The saturation field of the spin-3/2 Heisenberg bond-alternating chain with biquadratic exchange

Each cell n ∈ ℤ has spins aₙ and bₙ of length 3/2 (ħ = 1), and

H = H₀ − h Sᶻ_total, with H₀ = Σₙ [aₙ·bₙ + 2 bₙ·aₙ₊₁ − 0.2 (aₙ·bₙ)² − 0.4 (bₙ·aₙ₊₁)²].

Bracket h_sat, the least h at which the polarized state is a ground state.

Bounds and percentage ranges are rounded outwards (lower ends down, upper ends up). Excesses come from the printed numbers.

The polarized state has ⟨H₀⟩ = 9/4 + 2 × 9/4 − 0.2 × 81/16 − 0.4 × 81/16 = 3.7125 per cell. A magnon (one spin lowered by a step) of momentum k costs an eigenvalue of h + T, where the Hermitian matrix T has

T_aa = −3.15, T_bb = −3.15, T_ab = 1.05 + 2.1 e^(−ik).

With u = cos k, det(h + T) = h² − 6.3h − 4.41u + 4.41. This is h(h − 6.3) at k = 0 and (h − 4.2)(h − 2.1) at k = π. Over all k, the largest root in h occurs at k = 0. Below it a magnon lowers the energy, so h_sat ≥ h₁ = 6.3, where det(h + T) = −4.41(u − 1).

N magnons that change H₀ by E prove h_sat ≥ −E/N. A site named twice is lowered twice. On Bloch sums of the magnon pairs a₁a₁, a₁b₁, b₁b₁ and b₁a₂ with momentum 0, H₀ changes by [[−8.1, 1.1√3, −1.8, 2.2√3], [1.1√3, −6.4, 1.1√3, 0], [−1.8, 1.1√3, −8.1, 2.2√3], [2.2√3, 0, 2.2√3, −6.5]], with lowest level at most −14.4529, so h_sat ≥ 7.2264, above h₁. Each row below limits the span from the first magnon to the last, in sites ordered a₁, b₁, a₂, …, which cramps the larger N.

N | greatest span | states | momentum | mean span | h_sat ≥ | above h₁?
2 | 48 | 98 | 0 | 0.5 | 7.4294 | yes
3 | 24 | 650 | 0 | 1.4 | 7.4264 | yes
4 | 12 | 908 | 0 | 5.0 | 7.4188 | yes
5 | 8 | 956 | 0 | 4.7 | 7.4306 | yes
6 | 6 | 784 | 0 | 4.5 | 7.2985 | yes

A matrix-product state of bond dimension 16 has ⟨H₀⟩ ≤ −5.61520 and ⟨Sᶻ⟩ ≥ 1.75483 per cell, which gives h_sat ≥ (3.7125 + 5.61520)/(3 − 1.75483) ≥ 7.4911.

From above, H is the sum of the translates of

K = a₁·b₁ + 2 b₁·a₂ − (1/5) (a₁·b₁)² − (2/5) (b₁·a₂)² − h[(1/2) (aᶻ₁ + aᶻ₂) + bᶻ₁],

whose polarized state lies below all its states with 1, 2, 3 and 4 magnons beyond h ≈ 6.890, 8.805, 8.780 and 7.467 respectively (no larger number needs more than the highest of these), so h_sat ≤ 8.805. Longer runs of sites, and added terms that cancel between translates, give these upper bounds:

best cluster tried of each length | equal shares | best terms added | excess over 7.4911 | time
a₁b₁a₂ | 8.805 | 7.820 | 4.4% | 0.09 s
b₁…a₃ | 9.037 | 7.683 | 2.6% | 0.2 s
a₁…a₃ | 9.241 | 7.584 | 1.2% | 3 s

So 7.4911 ≤ h_sat ≤ 7.584, which exceeds h₁ by 18.9 to 20.4%. The lower bound comes from the matrix-product state, and the upper from the row a₁…a₃, by separate certificates that are not printed.

With coupling g on (bₙ·aₙ₊₁)², and 2, 3 and 4 magnons kept within spans of only 32, 16 and 10 sites, which can understate or hide their binding:

g | h₁ | reached at | from 2 to 4 magnons | best upper bound on a₁…a₃
−0.2 | 7.2 | k = 0 | 7.4913 (N = 2) | 7.6066
−0.6 | 5.4 | k = 0 | 7.7249 (N = 3) | 7.8085
−0.8 | 4.5 | k = 0 | 8.1847 (N = 3) | 8.2148
−1.2 | 2.7 | k = 0 | 9.2616 (N = 3) | 9.2675
−1.6 | 2.1 | k = π | 10.4058 (N = 3) | 10.4078